What does it cost to align the spins of Ag⁸⁺?

Ag⁸⁺ (yttrium-like silver) has 39 electrons and a fixed nucleus, with H = Σᵢ(−½∇ᵢ² − 47/rᵢ) + W (continuum, nonrelativistic, atomic units), where W sums 1/rᵢⱼ over 741 pairs. Bound the lowest energy E(S) at total spin S = 1/2, 7/2, 13/2, 19/2, 23/2, 29/2, 37/2 and 39/2, and compare it with the ground state's, E₀.

Bounds, including those on the percentage cost of full polarization, are rounded outwards (lower ones down, upper ones up). Gaps and percentages come from the printed numbers.

The Hartree–Fock determinant [Kr] 4d³ ⁴F gives E₀ ≤ −5179. A multiplet of spin S or more has a component with 39/2 + S electrons up and 39/2 − S down, which fill levels separately. Without W, shell n holds n² of each at −1104.5/n²:

S | up, by shell | down, by shell | Σ 1/(2n²) | E(S) ≥
1/2 | 1 + 4 + 9 + 6 | 1 + 4 + 9 + 5 | 107/32 | −7387
7/2 | 1 + 4 + 9 + 9 | 1 + 4 + 9 + 2 | 107/32 | −7387
13/2 | 1 + 4 + 9 + 12 | 1 + 4 + 8 | 239/72 | −7333
19/2 | 1 + 4 + 9 + 15 | 1 + 4 + 5 | 935/288 | −7172
23/2 | 1 + 4 + 9 + 16 + 1 | 1 + 4 + 3 | 239/75 | −7040
29/2 | 1 + 4 + 9 + 16 + 4 | 1 + 4 | 77/25 | −6804
37/2 | 1 + 4 + 9 + 16 + 8 | 1 | 133/50 | −5876
39/2 | 1 + 4 + 9 + 16 + 9 | 0 | 109/50 | −4816

This already excludes S = 39/2 for the ground state. Smearing the 39 electrons to Gaussians of width s lowers their repulsion, and their difference from a screening charge (charges q shaped like exp(−r²/a²)) has a positive Coulomb energy. Dropping that square gives Onsager's inequality W ≥ Σᵢu(rᵢ) − D, with u(r) = maxₛ[Σq erf(r/√(a² + s²))/r − 1/(√(2π)s)] and D = ΣΣqq′/√(π(a² + a′²)). That leaves independent electrons, whose lowest levels we add up. In −½∇² − 47/r + u with no condition on the spin, (q, a) = (1.8, 0.032), (6.4, 0.096), (17.2, 0.28), (13.4, 0.78) gives D ≤ 1867.83 and, per electron, the lower bounds 1s² −921.26, 2s² −140.54, 2p⁶ −132.15, 3s² −31.35, 3p⁶ −27.83, 3d¹⁰ −21.15, 4s² −9.24, 4p⁶ −8.01, 4d³ −5.88, so E₀ ≥ −3441.86 − 1867.83 ≥ −5310.

Refitting the screening for each S, and taking a determinant of that spin, brackets each excitation energy:

S | determinant | E(S) ≤ | E(S) ≥ | E(S) − E₀
1/2 | [Kr] 4d³ | −5179 | −5310 | 0 to 131
7/2 | [Ar] 3d¹⁰ 4s² 4p⁴ 4d⁵ | −5176 | −5306 | 0 to 134
13/2 | [Ar] 3d⁹ 4s 4p³ 4d⁵ 4f² 5s | −5151 | −5278 | 0 to 159
19/2 | [Ar] 3d⁶ 4s 4p³ 4d⁵ 4f⁵ 5s | −5097 | −5217 | 0 to 213
23/2 | [Ne] 3s² 3p⁵ 3d⁵ 4s 4p³ 4d⁵ 4f⁷ 5s | −5051 | −5167 | 12 to 259
29/2 | [Ne] 3s 3p³ 3d⁵ 4s 4p³ 4d⁵ 4f⁷ 5s 5p³ | −4963 | −5071 | 108 to 347
37/2 | 1s² 2s 2p³ 3s 3p³ 3d⁵ 4s 4p³ 4d⁵ 4f⁷ 5s 5p³ 5d⁴ | −4376 | −4456 | 723 to 934
39/2 | 1s 2s 2p³ 3s 3p³ 3d⁵ 4s 4p³ 4d⁵ 4f⁷ 5s 5p³ 5d⁵ | −3422 | −3484 | 1695 to 1888

Here are the certificates for four of these rows. For S = 19/2, (q, a) = (1.9, 0.033), (6.6, 0.098), (14.1, 0.28), (16.2, 0.81) and D ≤ 1722.97 (the unrounded sum of self-energies near 43.6, 177, 283, 129 and cross terms near 137, 107, 42.8, 354, 148, 301). For S = 23/2, (q, a) = (1.9, 0.033), (6.7, 0.099), (12.2, 0.28), (17.8, 0.78) and D ≤ 1655.36 (the unrounded sum of self-energies near 43.6, 181, 212, 162 and cross terms near 138, 92.8, 48.9, 311, 171, 296). For S = 37/2, (q, a) = (2.4, 0.039), (6.3, 0.14), (16.2, 0.44), (13.8, 1.1) and D ≤ 1280.52 (the unrounded sum of self-energies near 58.9, 113, 238, 69.1 and cross terms near 117, 99.3, 34.0, 249, 88.5, 213). For S = 39/2, (q, a) = (2.2, 0.056), (7, 0.17), (16.7, 0.47), (13.1, 1.2) and D ≤ 1195.83 (the unrounded sum of self-energies near 34.5, 115, 237, 57.1 and cross terms near 97.1, 87.6, 27.1, 264, 85.4, 192). Lower bounds on the filled levels:

subshell | S = 19/2 | S = 23/2 | S = 37/2 | S = 39/2
1s | 1↑ 1↓ −927.85 | 1↑ 1↓ −931.81 | 1↑ 1↓ −965.69 | 1↑ −984.34
2s | 1↑ 1↓ −146.77 | 1↑ 1↓ −150.03 | 1↑ −171.05 | 1↑ −177.04
2p | 3↑ 3↓ −138.50 | 3↑ 3↓ −141.91 | 3↑ −165.21 | 3↑ −172.60
3s | 1↑ 1↓ −35.23 | 1↑ 1↓ −37.00 | 1↑ −46.49 | 1↑ −48.28
3p | 3↑ 3↓ −31.82 | 3↑ 2↓ −33.67 | 3↑ −43.82 | 3↑ −45.86
3d | 5↑ 1↓ −25.55 | 5↑ −27.63 | 5↑ −39.00 | 5↑ −41.06
4s | 1↑ −10.47 | 1↑ −11.00 | 1↑ −14.55 | 1↑ −15.14
4p | 3↑ −9.19 | 3↑ −9.72 | 3↑ −13.32 | 3↑ −13.96
4d | 5↑ −6.95 | 5↑ −7.46 | 5↑ −11.07 | 5↑ −11.67
4f | 5↑ −4.32 | 7↑ −4.74 | 7↑ −7.99 | 7↑ −8.44
5s | 1↑ −4.36 | 1↑ −4.56 | 1↑ −5.62 | 1↑ −5.75
5p | empty | empty | 3↑ −5.11 | 3↑ −5.25
5d | empty | empty | 4↑ −4.22 | 5↑ −4.32

So E(19/2) ≥ −3493.67 − 1722.97 ≥ −5217, E(23/2) ≥ −3510.84 − 1655.36 ≥ −5167, E(37/2) ≥ −3174.63 − 1280.52 ≥ −4456 and E(39/2) ≥ −2287.89 − 1195.83 ≥ −3484. As −5167 > −5179, every ground state of Ag⁸⁺ has S ≤ 21/2. S = 19/2 is not excluded: its determinant is 82 above the best one, but its gap is 120. Between neighbouring rows the bounds prove E(29/2) < E(37/2) and E(37/2) < E(39/2).

Each gap, split by evaluating the steps in the determinant, against its exchange energy X (uncertified):

S | gap | smearing loss | dropped square | the rest | X | gap/X
1/2 | 131 | 57 | 72 | 2 | 139 | 0.94
7/2 | 130 | 56 | 72 | 2 | 140 | 0.93
13/2 | 127 | 55 | 70 | 2 | 138 | 0.92
19/2 | 120 | 52 | 67 | 1 | 135 | 0.89
23/2 | 116 | 50 | 65 | 1 | 134 | 0.87
29/2 | 108 | 46 | 60 | 2 | 133 | 0.81
37/2 | 80 | 33 | 45 | 2 | 122 | 0.66
39/2 | 62 | 22 | 38 | 2 | 111 | 0.56

From S = 1/2 to 39/2 the antiparallel pairs, which no Fermi hole keeps apart, go from 380 to 0, and the smearing loss from 41% to 20% of X. Full polarization costs between 32.7% and 35.6% of the total binding energy.